Lehmann's bounds on three ¹Σ⁺ levels of Be₂H⁷⁺ (line with spacings R and 2R, R = 0.8 bohr)

Two electrons move in the continuum around fixed nuclei: Be(1), Be(2) and H lie on a line in that order, with spacings R and 2R, where R = 0.8. In atomic units Ĥ = h₁ + h₂ + 1/r₁₂, with h = −∇²/2 − 4/r_Be(1) − 4/r_Be(2) − 1/r_H. Energies omit the nuclear repulsion, 16/0.8 + 4/1.6 + 4/2.4 ≈ 24.167. The point group is C∞v, of whose rotations about the z axis only multiples of 45° are used to sort the states. In the sector ¹Σ⁺ (totally symmetric), the levels are E₀ ≤ E₁ ≤ …, with each multiplet counted once. Enclose the lowest few together.

Energy bounds are rounded outwards (lower ones and ρ down, upper ones up), and certified gaps are rounded up. Heights above E₀ and their percentages come from the printed bounds.

The states of h below −1.9 are counted by the eigenvalues above 1 of its Birman–Schwinger kernel. Expanding that in 1950 Sturmians, with a bound on the rest, shows that eigenvalue number 31 is at most 0.979, so there are only 30: 10×σ + 6×π + 3×δ + φ. Gaussian orbitals |i⟩ approximate those, and 3×σ + 2×π more allow for correlation. Bounds on their residuals prove h ≥ Σ eᵢ|i⟩⟨i| − 1.9(1 − P), where P projects on all 37. These are the main ones used below, with their radius about the centre of charge, their mean inverse distance from each kind of centre (which shows where they sit) and their e:

orbital | √⟨r²⟩ | ⟨1/r_Be(1)⟩ | ⟨1/r_Be(2)⟩ | ⟨1/r_H⟩ | e
1σ | 0.542 | 2.60 | 2.79 | 0.52 | −14.654
2σ | 0.647 | 2.90 | 2.72 | 0.52 | −11.770
3σ | 1.28 | 0.87 | 1.16 | 0.74 | −5.600
4σ | 1.3 | 1.15 | 1.00 | 0.75 | −4.900
5σ | 1.5 | 1.12 | 1.03 | 0.45 | −4.528
6σ | 2.0 | 0.64 | 0.79 | 1.19 | −3.344

Without repulsion a configuration has its bare energy, the sum of its e. A state with an electron outside P is only known to lie above −14.654 − 1.9 = −16.554, a ceiling on every bound from these orbitals. Bazley's projection restores part of the repulsion: by Cauchy–Schwarz, 1/r₁₂ is at least the operator that is (Q r₁₂ Q)⁻¹ on a set Q of configurations and 0 elsewhere, so that replacement lowers every level.

Alone in Q, a configuration is lifted by 1/⟨r₁₂⟩, which is less than its true ⟨1/r₁₂⟩, while the others stay at their bare energies. The lowest few are:

sector | configuration | bare | ⟨r₁₂⟩ | bare + 1/⟨r₁₂⟩ | ⟨1/r₁₂⟩
¹Σ⁺ | (1σ)² | −14.654 − 14.654 = −29.308 | 0.6491 | −27.77 | 2.06
¹Σ⁺ | 1σ 2σ | −14.654 − 11.770 = −26.424 | 0.5144 | −24.48 | 2.64
¹Σ⁺ | (2σ)² | −11.770 − 11.770 = −23.540 | 0.7568 | −22.22 | 1.96
¹Σ⁺ | 1σ 3σ | −14.654 − 5.600 = −20.254 | 1.313 | −19.49 | 1.04
¹Σ⁺ | 1σ 4σ | −14.654 − 4.900 = −19.554 | 1.305 | −18.79 | 1.03
¹Σ⁺ | 1σ 5σ | −14.654 − 4.528 = −19.182 | 1.361 | −18.45 | 1.04
¹Σ⁺ | 1σ 6σ | −14.654 − 3.344 = −17.998 | 2.028 | −17.50 | 0.712

That projection supplies a ρ ≤ Eₙ. Take the lowest n Ritz functions ψ of K correlated Gaussians, with upper bounds λ and residuals r = (Ĥ − λ)ψ. If their matrix of (Ĥ − x)(Ĥ − ρ) has k negative eigenvalues, then at least k levels lie between x and ρ, so Eₙ₋ₖ > x. That is Lehmann's bound. Even with half its kinetic energy, h is certified to stay above −24. So with T the electrons' kinetic energy and any s > 0, Ĥ + c ≥ (T + s)/2 for c = 48 + s/2. Dividing the product by Ĥ + c gives a weighted bound, in which (ρ + c)μ takes the place of ‖r‖² when x is near λ, for a certified μ ≥ 2⟨r|(T + s)⁻¹|r⟩. For comparison, "one by one" estimates the gap from applying that to single functions from the top down, each taking as its ρ the better of the result for the level above and Bazley's bound on it.

¹Σ⁺ has 13·14/2 (σ⊗σ) + 8·9/2 (π⊗π) + 3·4/2 (δ⊗δ) + 1·2/2 (φ⊗φ) = 134 configurations. With Q made from the lowest orbitals:

orbitals | size of Q | E₀ ≥ | E₁ ≥ | E₂ ≥ | E₃ ≥
1 | 1 | −27.768 | −26.424 | −23.540 | −20.254
2 | 3 | −27.670 | −24.479 | −22.071 | −20.254
4 | 4 | −27.658 | −24.479 | −22.069 | −20.254
5 | 7 | −27.626 | −24.471 | −22.064 | −19.554
7 | 16 | −27.615 | −24.406 | −22.009 | −19.440
13 | 22 | −27.610 | −24.399 | −22.006 | −19.438
18 | 47 | −27.597 | −24.377 | −21.984 | −19.401
30 | 83 | −27.590 | −24.364 | −21.970 | −19.392
33 | 101 | −27.563 | −24.284 | −21.912 | −19.383
37 | 134 | −27.486 | −24.155 | −21.801 | −19.327

Take n = 3, ρ = −19.327, s = 10 and c = 53. In brackets is each Ritz value's gap to its weighted lower bound, with both rounded outwards:

K | λ₀ | λ₁ | λ₂ | seconds
12 | −27.235 (1.485) | −23.767 (3.285) | −21.391 (4.280) | 0.6
24 | −27.339 (0.356) | −23.876 (0.513) | −21.571 (1.555) | 1.2
48 | −27.369 (0.043) | −23.902 (0.099) | −21.612 (0.220) | 2.8
96 | −27.3731 (0.0047) | −23.907 (0.012) | −21.618 (0.028) | 9.0
192 | −27.37350 (0.00046) | −23.90829 (0.00096) | −21.6190 (0.0025) | 26
384 | −27.373541 (0.000038) | −23.908341 (0.000090) | −21.61910 (0.00026) | 100

At K = 384, the certified gaps compare with the estimates from the matrix's diagonal alone:

level | ‖r‖²/(ρ − λ) | unweighted gap | μ(ρ + c)/(ρ − λ) | weighted gap | one by one
E₀ | 1.95/8.046541 ≈ 0.24 | 0.25 | 9.07×10⁻⁶·33.673/8.046541 ≈ 3.8×10⁻⁵ | 0.000038 | 7.6×10⁻⁵
E₁ | 1.80/4.581341 ≈ 0.39 | 0.40 | 1.21×10⁻⁵·33.673/4.581341 ≈ 8.9×10⁻⁵ | 0.000090 | 0.00017
E₂ | 2.44/2.29210 ≈ 1.1 | 1.1 | 1.68×10⁻⁵·33.673/2.29210 ≈ 0.00025 | 0.00026 | 0.00025

level | leading configurations (uncertified) | best enclosure | height above E₀
E₀ | (1σ)² 98% | [−27.373579, −27.373541] | —
E₁ | 1σ 2σ 98% | [−23.908431, −23.908341] | [3.465110, 3.465238] (±0.0018%)
E₂ | (2σ)² 96% | [−21.61936, −21.61910] | [5.754181, 5.754479] (±0.0026%)